Exactly solvable pieces for the SU(3) Heisenberg model on the diamond-decorated honeycomb lattice, J = (1, 1)

SU(3) spins, each with three colours, sit on the infinite honeycomb lattice with every bond replaced by a bonded pair of sites, each joined to both its ends. Its 2D cell has eight sites (A1, A2, B1 to B6), and B3(−1,0) is B3 shifted by (−1,0) cells. Each cell's 15 bonds form two symmetry classes:
class 1, J₁ = 1: A1–B1, A1–B2, A1–B3(−1,0), A1–B4(−1,0), A1–B5, A1–B6, A2–B1, A2–B2, A2–B3, A2–B4, A2–B5(0,1), A2–B6(0,1) (making a connected net)
class 2, J₂ = 1: B1–B2, B3–B4, B5–B6 (making dimers)
H = Σ J Pᵢⱼ counts each bond once, and Pᵢⱼ swaps two sites' colours. Bound the ground-state energy per site, e.

Decimal bounds are rounded outwards (lower ones down, upper ones up). Gaps and percentages come from the printed numbers.

Let pₖ be the mean of ⟨P⟩ over class k. The classes have 3/2 and 3/8 bonds per site, so e = (3/2)p₁ + (3/8)p₂. An operator inequality on a small piece, averaged over its symmetry copies, constrains p₁ and p₂ in any state. Minimizing e under such constraints gives a lower bound. A piece's sites are numbered as listed. The sum C of all swaps within a set equals Σ (column − row) over the boxes of its Young diagram, which has at most three rows, and subsets' diagrams combine by the Littlewood–Richardson rule. Diagrams are given by row lengths, in the order of the C terms.

Single bonds allow −1 ≤ p₁, p₂ ≤ 1, so e ≥ −15/8, with the optimum p = (−1, −1).

Stars.
(a) On the six-arm star {A1, B1, B2, B5, B6, B3(−1,0), B4(−1,0)}, P₁₂+P₁₃+P₁₄+P₁₅+P₁₆+P₁₇ = C(1…7) − C(2…7) has minimum −2, at [3,3,1] [3,3] (C = 1, 3), [4,2,1] [4,2] (C = 3, 5) and [5,1,1] [5,1] (C = 7, 9), and next −1. Its six bonds of class 1 give 6p₁ ≥ −2, which the last optimum's −6 violates.
By p₂ ≥ −1 and (a), e = (3/8)p₂ + (1/4)(6p₁) ≥ −3/8 − 1/2 = −7/8, now at p = (−1/3, −1).

Simplices gain nothing, as p = (−1/3, −1) still satisfies the one inequality kept for these pieces: 2p₁ + p₂ ≥ −3, from equal weights on the triangle {A2, B1, B2}.

Complete multipartite pieces.
(b) On the square {A1, A2, B1, B2} (opposite corners first), P₁₃+P₁₄+P₂₃+P₂₄ = C(1…4) − C(3,4) − C(1,2) has minimum −2, at [2,1,1] [2] [1,1] (C = −2, 1, −1) and [2,2] [2] [2] (C = 0, 1, 1), up to swapping like groups of sites, and next 0, for example at [2,1,1] [1,1] [1,1] (C = −2, −1, −1). Its four bonds of class 1 give 4p₁ ≥ −2, which the last optimum's −4/3 satisfies.
They gain nothing, as p = (−1/3, −1) still satisfies the one inequality kept for these pieces.

Pieces with weighted inner bonds.
(c) On the braced square {B1, B2, A1, A2}, 3(P₂₃+P₂₄) + P₁₂+P₁₃+P₁₄ = C(1…4) + 2C(2…4) − 3C(3,4) has minimum −5, at [2,1,1] [1³] [1,1] (C = −2, −3, −1) and [2,1,1] [2,1] [2] (C = −2, 0, 1), and next −3, at [2,2] [2,1] [2] (C = 0, 0, 1). Its bonds 1–3, 1–4, 2–3, 2–4 (class 1) and 1–2 (class 2), counted with their weights, give 8p₁ + p₂ ≥ −5, which the last optimum's −11/3 satisfies.
They gain nothing, as p = (−1/3, −1) still satisfies all 11 inequalities kept for these pieces. The others aren't listed here.

Trial states give upper bounds.
A group of n sites, antisymmetrized in n colours, has P = −1 inside. Between groups of n and m sites with s colours in common, ⟨P⟩ = s/(nm).
Colour {A1, B3(−1,0)} with 1,2, {A2, B4} with 1,3, {B1, B2} with 2,3, {B5, B6} with 1,3, {A1(0,1), B1(0,1)} with 1,3, {A2(0,1), B2(0,1)} with 1,2, {B3(0,1), B4(0,1)} with 2,3 and {B5(0,1), B6(0,1)} with 2,3, and repeat by (1,0) and (1,−2). Then p₁ = (4 × (−1) + 20 × 1/4)/24 = 1/24 and p₂ = (4 × (−1) + 2 × 1/4)/6 = −7/12, so e ≤ −5/32 = −0.15625.
Colour {A1, B5, B6} with 1,2,3, {A2, B1, B2} with 1,2,3 and {B3, B4} with 1,2, and repeat in every cell. Then p₁ = (4 × (−1) + 8 × 1/3)/12 = −1/9 and p₂ = −1, so e ≤ −13/24 < −0.5416.
Random colours have e = 5/8, and the second state gains 7/6 on that.

Each row keeps the pieces above it, except in the last column. Gaps run from the exact fractions above to the −13/24 of the second state, relative to that gain.
pieces added | inequalities kept for these pieces (the strongest for each left side) | e ≥ | gap | e ≥ from these and single bonds
single bonds | 4 | −1.8750 | 114% | −1.8750
stars | 3 | −0.8750 | 29% | −0.8750
simplices | 1 | −0.8750 | 29% | −1.8750
complete multipartite pieces | 1 | −0.8750 | 29% | −1.1250
pieces with weighted inner bonds | 11 | −0.8750 | 29% | −1.1250
The last column also rests on:
  for complete multipartite pieces, e = (3/8)p₂ + (3/8)(4p₁) ≥ −3/8 − 3/4 = −9/8
  for pieces with weighted inner bonds, e = (3/16)p₂ + (3/16)(8p₁ + p₂) ≥ −3/16 − 15/16 = −9/8
Of the inequalities kept in all rows together, twelve aren't printed above, as no bound in the table needs them.

So −0.8750 ≤ e ≤ −0.5416. The second state leaves slack 0 in p₂ ≥ −1 and 4/3 in (a). Multiplied by 3/8 and 1/4, that is 0% and 100% of the gap of 1/3. With e ≤ −13/24, single bonds and the lettered inequalities force −0.334 ≤ p₁ ≤ −0.111; p₂ ≤ −0.111. Separable pairs have p₁ ≥ 0 and p₂ ≥ 0, so there are entangled bonds in classes 1 and 2.

With unweighted pieces alone, the bound depends on the number of colours as follows:
colours | inequalities that decide | e ≥
2 | 6p₁ ≥ −1 (six-arm star); 2p₁ + p₂ ≥ 0 (triangle) | −1/8
3 | p₂ ≥ −1 (bond); 6p₁ ≥ −2 (six-arm star) | −7/8
4 | p₂ ≥ −1 (bond); 6p₁ ≥ −3 (six-arm star) | −9/8
5 | p₂ ≥ −1 (bond); 6p₁ ≥ −4 (six-arm star) | −11/8
6 | p₂ ≥ −1 (bond); 6p₁ ≥ −5 (six-arm star) | −13/8
8 | p₁ ≥ −1 (bond); p₂ ≥ −1 (bond) | −15/8